Power iteration with two-sided bounds for the three-state quantum Potts model on a star with three arms

The bonds ⟨ij⟩ are 1–2, 1–3, 1–4. Each site has one of three colours. A bond with equal colours has energy J, and each change of one site's colour has amplitude −h. Enclose the lowest eigenvalue E₀ for
  (a) J = 3; h = 1
  (b) J = −1; h = 1
  (c) J = −2; h = 2 on site 1 and 1 elsewhere

Bounds are rounded outwards (lower ones down, upper ones up). Percentages come from the rounded numbers as printed.

(a) No off-diagonal element is positive, so by Perron–Frobenius some ground state is nonnegative and has every symmetry. Up to the site permutations (2 3 4) and (2 3), and renaming the colours, the amplitudes (with their weights) are ψ₁ on AAAA (3), ψ₂ on AAAB (18), ψ₃ on AABB (18), ψ₄ on AABC (18), ψ₅ on ABBB (6), ψ₆ on ABBC (18). The weight w counts the configurations that share an amplitude. H is symmetric for the squared norm Σ wψ², and ⟨H⟩ = Σ wψ(Hψ)/Σ wψ². On the amplitudes, H acts as
  (Hψ)₁ = 9ψ₁ − 6ψ₂ − 2ψ₅
  (Hψ)₂ = −ψ₁ + 5ψ₂ − 3ψ₃ − 2ψ₄ − ψ₆
  (Hψ)₃ = −3ψ₂ + 3ψ₃ − 2ψ₄ − ψ₅ − 2ψ₆
  (Hψ)₄ = −2ψ₂ − 2ψ₃ + ψ₄ − 2ψ₆
  (Hψ)₅ = −ψ₁ − 3ψ₃ − ψ₅ − 3ψ₆
  (Hψ)₆ = −ψ₂ − 2ψ₃ − 2ψ₄ − ψ₅ − 2ψ₆

For any positive ψ, E₀ lies between the least and the greatest ratio Hψ/ψ (Collatz–Wielandt), taken entry by entry. A well-chosen constant minus H amplifies the ground state. Apply 6 − H repeatedly, removing common factors. Each row gives valid bounds, rounded outwards, with the first entry that sets each, and the best are kept:
ψ | Hψ | least ratio | greatest ratio
(1, 1, 1, 1, 1, 1) | (1, −2, −5, −5, −8, −8) | −8.0000 (ψ₅) | 1.0000 (ψ₁)
(5, 8, 11, 11, 14, 14) | (−31, −34, −55, −55, −94, −94) | −6.7143 (ψ₅) | −4.2500 (ψ₂)
(61, 82, 121, 121, 178, 178) | (−299, −434, −659, −641, −1136, −1100) | −6.3821 (ψ₅) | −4.9016 (ψ₁)
The last ψ has ⟨H⟩ = (−54717 − 640584 − 1435302 − 1396098 − 1213248 − 3524400)/(11163 + 121032 + 263538 + 263538 + 190104 + 570312) ≤ −5.8212.

Hence −6.3821 ≤ E₀ ≤ −5.8212, a gap of 9.6% of the trial energy's depth below the best unsymmetrized configuration (at 0). Numerically (uncertified) E₀ ≈ −5.8545, so the lower bound has 94% of the slack.

(b) Now
  (Hψ)₁ = −3ψ₁ − 6ψ₂ − 2ψ₅
  (Hψ)₂ = −ψ₁ − 3ψ₂ − 3ψ₃ − 2ψ₄ − ψ₆
  (Hψ)₃ = −3ψ₂ − ψ₃ − 2ψ₄ − ψ₅ − 2ψ₆
  (Hψ)₄ = −2ψ₂ − 2ψ₃ − 3ψ₄ − 2ψ₆
  (Hψ)₅ = −ψ₁ − 3ψ₃ − ψ₅ − 3ψ₆
  (Hψ)₆ = −ψ₂ − 2ψ₃ − 2ψ₄ − ψ₅ − 2ψ₆

Apply −3 − H repeatedly:
ψ | Hψ | least ratio | greatest ratio
(1, 1, 1, 1, 1, 1) | (−11, −10, −9, −9, −8, −8) | −11.0000 (ψ₁) | −8.0000 (ψ₅)
(8, 7, 6, 6, 5, 5) | (−76, −64, −54, −54, −46, −46) | −9.5000 (ψ₁) | −9.0000 (ψ₃)
(52, 43, 36, 36, 31, 31) | (−476, −392, −330, −328, −284, −280) | −9.1667 (ψ₃) | −9.0322 (ψ₆)
(320, 263, 222, 220, 191, 187) | (−2920, −2402, −2016, −2004, −1738, −1712) | −9.1551 (ψ₆) | −9.0810 (ψ₃)
The last ψ has ⟨H⟩ = −37920384/4158882 ≤ −9.1179.

Hence −9.1551 ≤ E₀ ≤ −9.1179, a gap of 0.61% of the trial energy's depth below the best unsymmetrized configuration (at −3). Numerically E₀ ≈ −9.1180, so the lower bound has over 99% of the slack.

(c) Now
  (Hψ)₁ = −6ψ₁ − 6ψ₂ − 4ψ₅
  (Hψ)₂ = −ψ₁ − 5ψ₂ − 4ψ₃ − 2ψ₄ − 2ψ₆
  (Hψ)₃ = −4ψ₂ − 2ψ₃ − 2ψ₄ − ψ₅ − 3ψ₆
  (Hψ)₄ = −2ψ₂ − 2ψ₃ − 6ψ₄ − 2ψ₆
  (Hψ)₅ = −2ψ₁ − 3ψ₃ − 2ψ₅ − 3ψ₆
  (Hψ)₆ = −2ψ₂ − 3ψ₃ − 2ψ₄ − ψ₅ − 2ψ₆

Apply −3 − H repeatedly:
ψ | Hψ | least ratio | greatest ratio
(1, 1, 1, 1, 1, 1) | (−16, −14, −12, −12, −10, −10) | −16.0000 (ψ₁) | −10.0000 (ψ₅)
(13, 11, 9, 9, 7, 7) | (−172, −136, −108, −108, −88, −88) | −13.2308 (ψ₁) | −12.0000 (ψ₃)
(133, 103, 81, 81, 67, 67) | (−1684, −1268, −1004, −988, −844, −812) | −12.6617 (ψ₁) | −12.1194 (ψ₆)
The last ψ has ⟨H⟩ = (−671916 − 2350872 − 1463832 − 1440504 − 339288 − 979272)/(53067 + 190962 + 118098 + 118098 + 26934 + 80802) ≤ −12.3234.

Hence −12.6617 ≤ E₀ ≤ −12.3234, a gap of 5.3% of the trial energy's depth below the best unsymmetrized configuration (at −6). Numerically E₀ ≈ −12.3273, so the lower bound has 99% of the slack.